Casimir inequalities for the spin-1 Heisenberg J₂–J₃ chain

Each site n ∈ ℤ has a spin Sₙ of length 1 (ħ = 1), and

H = Σₙ [2 Sₙ·Sₙ₊₂ + Sₙ·Sₙ₊₃].

Bound the ground-state energy per site, e, in exact rationals by adding angular momenta.

Bounds and percentage ranges are rounded outwards (lower ends down, upper ends up), but a fraction's decimal after ≈ is rounded to the nearest. The gap and percentages come from the printed bounds.

Averaged over n, let x = ⟨Sₙ·Sₙ₊₂⟩ and y = ⟨Sₙ·Sₙ₊₃⟩, so that e = 2x + y. A block here is two groups of spins, with one coupling inside each and one between them. The pairs in a group of total length A add up to [A(A + 1) − Σs(s + 1)]/2, and groups of lengths A ≥ B have a scalar product in [−B(A + 1), AB]. A block's lowest level is a linear inequality on the means, and a linear program combines these.

Single bonds give x ≥ −2 and y ≥ −2, so e ≥ −4 − 2 = −6.

Blocks of three spins:
- S₃·(S₁ + S₅) ≥ −1×(2 + 1), so x ≥ −3/2 (the last optimum had −2).
- S₄·(S₁ + S₂) ≥ −1×(2 + 1), so x + y ≥ −3 (was −4).
Then e = x + (x + y) ≥ −3/2 − 3 = −9/2 = −4.5. An optimal point is x = −3/2, y = −3/2.

Blocks of four spins:
- S₄·(S₁ + S₂ + S₆) ≥ −1×(3 + 1), so 2x + y ≥ −4 (was −9/2).
Then e = (2x + y) ≥ −4. An optimal point is x = −4/3, y = −4/3. Such blocks of five or six gain nothing in x and y alone.

Bring in the uncoupled p = ⟨Sₙ·Sₙ₊₁⟩, q = ⟨Sₙ·Sₙ₊₄⟩ and r = ⟨Sₙ·Sₙ₊₅⟩, which must cancel in the end:
- With S₁ + S₂ + S₆ of length 0, 1, 2 or 3, 3 S₄·(S₁ + S₂ + S₆) + S₁·S₂ + S₁·S₆ + S₂·S₆ is at least 0 − 3 = −3, −6 − 2 = −8, −9 + 0 = −9 or −12 + 3 = −9, so 6x + 3y + p + q + r ≥ −9.
- With S₁ + S₃ of length 0, 1 or 2, −S₂·(S₁ + S₃) + S₁·S₃ is at least 0 − 2 = −2, −1 − 1 = −2 or −2 + 1 = −1, so x − 2p ≥ −2.
- With S₂ + S₅ of length 0, 1 or 2, −S₁·(S₂ + S₅) + S₂·S₅ is at least 0 − 2 = −2, −1 − 1 = −2 or −2 + 1 = −1, so y − p − q ≥ −2.
- With S₁ + S₂ of length 0, 1 or 2, −2 S₆·(S₁ + S₂) + S₁·S₂ is at least 0 − 2 = −2, −2 − 1 = −3 or −4 + 1 = −3, so p − 2q − 2r ≥ −3.
- S₁·S₆ ≤ 1×1, so r ≤ 1.
Then e = (11/36)(6x + 3y + p + q + r) + (1/6)(x − 2p) + (1/12)(y − p − q) + (1/9)(p − 2q − 2r) − (1/12)r ≥ −11/4 − 1/3 − 1/6 − 1/3 − 1/12 = −11/3 ≈ −3.6667. An optimal point is x = −4/3, y = −1, p = 1/3, q = 2/3, r = 1.

Bring in the uncoupled t = ⟨Sₙ·Sₙ₊₆⟩, which must cancel in the end:
- With S₁ + S₂ + S₆ + S₇ of length 0, 1, 2, 3 or 4, 4 S₄·(S₁ + S₂ + S₆ + S₇) + S₁·S₂ + S₁·S₆ + S₁·S₇ + S₂·S₆ + S₂·S₇ + S₆·S₇ is at least −4, −11, −13, −14 or −14, so 8x + 8y + 2p + q + 2r + t ≥ −14.
- With S₁ + S₅ of length 0, 1 or 2, 2 S₃·(S₁ + S₅) + S₁·S₅ is at least 0 − 2 = −2, −4 − 1 = −5 or −6 + 1 = −5, so 4x + q ≥ −5.
- With S₁ + S₃ of length 0, 1 or 2, −S₇·(S₁ + S₃) + S₁·S₃ is at least 0 − 2 = −2, −1 − 1 = −2 or −2 + 1 = −1, so x − q − t ≥ −2.
Then e = (1/8)(8x + 8y + 2p + q + 2r + t) + (23/136)(x − 2p) + (3/17)(4x + q) + (1/8)(x − q − t) + (3/34)(p − 2q − 2r) − (5/68)r ≥ −7/4 − 23/68 − 15/17 − 1/4 − 9/34 − 5/68 = −121/34 ≈ −3.5588. An optimal point is x = −24/17, y = −25/34, p = 5/17, q = 11/17, r = 1, t = −1/17.

All two-group blocks of up to six among seven consecutive spins, with 6 unknowns, stay at −121/34. The uncoupled p, q, r and t were picked with hindsight, by trying subsets of the means in this program's certificate.

From above, take products of blocks in which two groups at full length are coupled to their least total spin. The projection theorem gives the moments, and a bond between blocks has their product. Periods of 1, 2, 3, 4 and 6 sites were searched.
- Single spins, repeated every four sites: point S₁, S₄ up and S₂, S₃ down. Then x = −1 and y = (2×1 − 2×1)/4 = 0, so e ≤ −2.
- Pairs: nothing lower was found.
- Up to four spins, repeated every four sites: couple S₁ + S₆ (spin 2) with S₃ + S₄ (spin 2) to a singlet, so that, for example, ⟨S₁·S₃⟩ = −3/2. Then x = (−2×3/2 + 2×0)/4 = −3/4 and y = (−2×3/2 + 2×0)/4 = −3/4, so e ≤ −9/4 = −2.25.

Numerically, weighted clusters of 8 spins certify e ≥ −3.286 (0.5 s), and a matrix-product state of bond dimension 32 certifies e ≤ −3.088 (0.9 s). The gap between the rational bounds −121/34 and −9/4 is 1.31, about 42% of |e| ≈ 3.088. By the numerical bounds, the rational lower bound's own error is 20 to 36% of that gap.

The matrix-product state has x = −1.2353, y = −0.6182, p = 0.2089, q = 0.5053, r = 0.6236 and t = −0.1467 (uncertified). Its excess over −121/34, which includes its own error, is the sum of each inequality's slack times its multiplier:

inequality | slack | multiplier | product
8x + 8y + 2p + q + 2r + t ≥ −14 | 1.1956 | 1/8 | 0.1495
x − 2p ≥ −2 | 0.3469 | 23/136 | 0.0587
4x + q ≥ −5 | 0.5641 | 3/17 | 0.0995
x − q − t ≥ −2 | 0.4061 | 1/8 | 0.0508
p − 2q − 2r ≥ −3 | 0.9511 | 3/34 | 0.0839
r ≤ 1 | 0.3764 | 5/68 | 0.0277

These products, from the rounded means, add up to 0.4701.

With coupling J on the y bonds, e = 2x + Jy. Keep to coupled pairs. Other blocks then matter too:
- S₄·(S₁ + S₂ + S₆ + S₇) ≥ −1×(4 + 1), so x + y ≥ −5/2.
- S₄·(S₁ + S₇) ≥ −1×(2 + 1), so y ≥ −3/2.

J | optimal x, y | e ≥
0 to 2 | −3/2, −1 | −3 − J
2 to 8 | −1, −3/2 | −2 − (3/2)J